Rotating before bounding: a cluster–Ising model on an open chain of three sites

Each site has a spin ½ with Pauli matrices X, Y, Z, and a string is a product of these. Enclose the lowest eigenvalue E₀ of
  (a) H = −X₁Z₂ − Z₁X₂Z₃ − Z₂X₃ + 2Z₁Z₂ + 2Z₂Z₃
  (b) H = −3X₁Z₂ − 3Z₁X₂Z₃ − 3Z₂X₃ + 2Z₁Z₂ + 2Z₂Z₃
  (c) H = −X₁Z₂ − Z₁X₂Z₃ − Z₂X₃ + 3Z₁Z₂ + 3Z₂Z₃

Bounds, including intermediate ones, are rounded outwards (lower ones down, upper ones up). Percentages come from the rounded numbers as printed.

(a) A sum Σ aP of mutually anticommuting strings squares to Σ a², so it is at least −√(Σ a²). Splitting the terms into such groups,
  2Z₁Z₂ − Z₁X₂Z₃ ≥ −√(4 + 1) = −√5
  −Z₂X₃ + 2Z₂Z₃ ≥ −√(1 + 4) = −√5
  −X₁Z₂ ≥ −1
and E₀ ≥ −1 − 2√5 ≥ −5.4722.

A unitary U = exp(iθG/2) keeps the spectrum but changes this bound, so G and θ can be chosen to improve it. A string P that anticommutes with G becomes U†PU = cP + i·sPG, where c = cos θ and s = sin θ. G = Z₁Y₂ with c = 0.96, s = 0.28 sends
  −Z₁X₂Z₃ → −0.96Z₁X₂Z₃ + 0.28Z₂Z₃, −Z₂X₃ → −0.96Z₂X₃ − 0.28Z₁X₂X₃, 2Z₁Z₂ → 1.92Z₁Z₂ + 0.56X₂, 2Z₂Z₃ → 1.92Z₂Z₃ + 0.56Z₁X₂Z₃
and gives H′ = −X₁Z₂ − 0.4Z₁X₂Z₃ + 2.2Z₂Z₃ − 0.96Z₂X₃ − 0.28Z₁X₂X₃ + 1.92Z₁Z₂ + 0.56X₂.

Grouping again,
  0.56X₂ − 0.96Z₂X₃ + 2.2Z₂Z₃ ≥ −2.465
  −X₁Z₂ + 1.92Z₁Z₂ ≥ −2.165
  −0.28Z₁X₂X₃ − 0.4Z₁X₂Z₃ ≥ −0.489
so E₀ ≥ −5.119.

For an upper bound, use the original H and take the state (unnormalized, with Z = 1 on ↑):
  |↑↑↑⟩ + 2|↑↑↓⟩ + 6|↑↓↑⟩ − 2|↑↓↓⟩ + 2|↓↑↑⟩ + 6|↓↑↓⟩ − 2|↓↓↑⟩ + |↓↓↓⟩ on sites 1, 2 and 3, with ⟨X₁Z₂⟩ = ⟨Z₂X₃⟩ = 28/45, ⟨Z₁Z₂⟩ = ⟨Z₂Z₃⟩ = −7/9, ⟨Z₁X₂Z₃⟩ = 4/9
This gives ⟨H⟩ = −28/45 − 4/9 − 28/45 + 2·(−7/9) + 2·(−7/9) = −24/5 = −4.8.

Hence −5.119 ≤ E₀ ≤ −4.8, a gap of 6.6% of the trial energy's depth below the spectrum's mean (at 0). Numerically (uncertified) E₀ ≈ −4.8064, so the lower bound has 98% of the slack.

(b) Grouping the terms,
  2Z₁Z₂ − 3Z₁X₂Z₃ ≥ −√(4 + 9) = −√13
  −3Z₂X₃ + 2Z₂Z₃ ≥ −√(9 + 4) = −√13
  −3X₁Z₂ ≥ −3
and E₀ ≥ −3 − 2√13 ≥ −10.2112.

G = Z₁Y₂ with c = 0.6, s = −0.8 sends
  −3Z₁X₂Z₃ → −1.8Z₁X₂Z₃ − 2.4Z₂Z₃, −3Z₂X₃ → −1.8Z₂X₃ + 2.4Z₁X₂X₃, 2Z₁Z₂ → 1.2Z₁Z₂ − 1.6X₂, 2Z₂Z₃ → 1.2Z₂Z₃ − 1.6Z₁X₂Z₃
and gives H′ = −3X₁Z₂ − 3.4Z₁X₂Z₃ − 1.2Z₂Z₃ − 1.8Z₂X₃ + 2.4Z₁X₂X₃ + 1.2Z₁Z₂ − 1.6X₂.
G = X₁Y₂ with c = 0.6, s = 0.8 sends
  −3X₁Z₂ → −1.8X₁Z₂ − 2.4X₂, −1.2Z₂Z₃ → −0.72Z₂Z₃ − 0.96X₁X₂Z₃, −1.8Z₂X₃ → −1.08Z₂X₃ − 1.44X₁X₂X₃, −1.6X₂ → −0.96X₂ + 1.28X₁Z₂
and gives H″ = −0.52X₁Z₂ − 3.36X₂ − 3.4Z₁X₂Z₃ − 0.72Z₂Z₃ − 0.96X₁X₂Z₃ − 1.08Z₂X₃ − 1.44X₁X₂X₃ + 2.4Z₁X₂X₃ + 1.2Z₁Z₂.

Grouping again,
  −3.36X₂ − 1.08Z₂X₃ − 0.72Z₂Z₃ ≥ −3.602
  −0.52X₁Z₂ − 1.44X₁X₂X₃ − 0.96X₁X₂Z₃ ≥ −1.808
  1.2Z₁Z₂ + 2.4Z₁X₂X₃ − 3.4Z₁X₂Z₃ ≥ −4.332
so E₀ ≥ −9.742.

For an upper bound, use the original H and take the state:
  3|↑↑↑⟩ + 4|↑↑↓⟩ + 6|↑↓↑⟩ − 4|↑↓↓⟩ + 4|↓↑↑⟩ + 6|↓↑↓⟩ − 4|↓↓↑⟩ + 3|↓↓↓⟩ on sites 1, 2 and 3, with ⟨X₁Z₂⟩ = ⟨Z₂X₃⟩ = 72/77, ⟨Z₁Z₂⟩ = ⟨Z₂Z₃⟩ = −27/77, ⟨Z₁X₂Z₃⟩ = 68/77
This gives ⟨H⟩ = −3·(72/77) − 3·(68/77) − 3·(72/77) + 2·(−27/77) + 2·(−27/77) = −744/77 ≤ −9.6623.

Hence −9.742 ≤ E₀ ≤ −9.6623, a gap of 0.82% of the trial energy's depth below the spectrum's mean (at 0). Numerically E₀ ≈ −9.6648, so the lower bound has 97% of the slack.

(c) Grouping the terms,
  3Z₁Z₂ − Z₁X₂Z₃ ≥ −√(9 + 1) = −√10
  −Z₂X₃ + 3Z₂Z₃ ≥ −√(1 + 9) = −√10
  −X₁Z₂ ≥ −1
and E₀ ≥ −1 − 2√10 ≥ −7.3246.

G = Z₁Y₂ with c = 0.96, s = 0.28 sends
  −Z₁X₂Z₃ → −0.96Z₁X₂Z₃ + 0.28Z₂Z₃, −Z₂X₃ → −0.96Z₂X₃ − 0.28Z₁X₂X₃, 3Z₁Z₂ → 2.88Z₁Z₂ + 0.84X₂, 3Z₂Z₃ → 2.88Z₂Z₃ + 0.84Z₁X₂Z₃
and gives H′ = −X₁Z₂ − 0.12Z₁X₂Z₃ + 3.16Z₂Z₃ − 0.96Z₂X₃ − 0.28Z₁X₂X₃ + 2.88Z₁Z₂ + 0.84X₂.
G = Y₁ with c = 0.96, s = 0.28 sends
  −X₁Z₂ → −0.96X₁Z₂ + 0.28Z₁Z₂, −0.12Z₁X₂Z₃ → −0.1152Z₁X₂Z₃ − 0.0336X₁X₂Z₃, −0.28Z₁X₂X₃ → −0.2688Z₁X₂X₃ − 0.0784X₁X₂X₃, 2.88Z₁Z₂ → 2.7648Z₁Z₂ + 0.8064X₁Z₂
and gives H″ = −0.1536X₁Z₂ + 3.0448Z₁Z₂ − 0.1152Z₁X₂Z₃ − 0.0336X₁X₂Z₃ + 3.16Z₂Z₃ − 0.96Z₂X₃ − 0.2688Z₁X₂X₃ − 0.0784X₁X₂X₃ + 0.84X₂.

Grouping again,
  0.84X₂ − 0.96Z₂X₃ + 3.16Z₂Z₃ ≥ −3.408
  −0.1536X₁Z₂ − 0.0784X₁X₂X₃ − 0.0336X₁X₂Z₃ ≥ −0.176
  3.0448Z₁Z₂ − 0.2688Z₁X₂X₃ − 0.1152Z₁X₂Z₃ ≥ −3.059
so E₀ ≥ −6.643.

For an upper bound, use the original H and take the state:
  |↑↑↑⟩ + |↑↑↓⟩ + 6|↑↓↑⟩ − |↑↓↓⟩ + |↓↑↑⟩ + 6|↓↑↓⟩ − |↓↓↑⟩ + |↓↓↓⟩ on sites 1, 2 and 3, with ⟨X₁Z₂⟩ = ⟨Z₂X₃⟩ = ⟨Z₁X₂Z₃⟩ = 14/39, ⟨Z₁Z₂⟩ = ⟨Z₂Z₃⟩ = −35/39
This gives ⟨H⟩ = −14/39 − 14/39 − 14/39 + 3·(−35/39) + 3·(−35/39) = −84/13 ≤ −6.4615.

Hence −6.643 ≤ E₀ ≤ −6.4615, a gap of 2.8% of the trial energy's depth below the spectrum's mean (at 0). Numerically E₀ ≈ −6.5154, so the lower bound has 70% of the slack.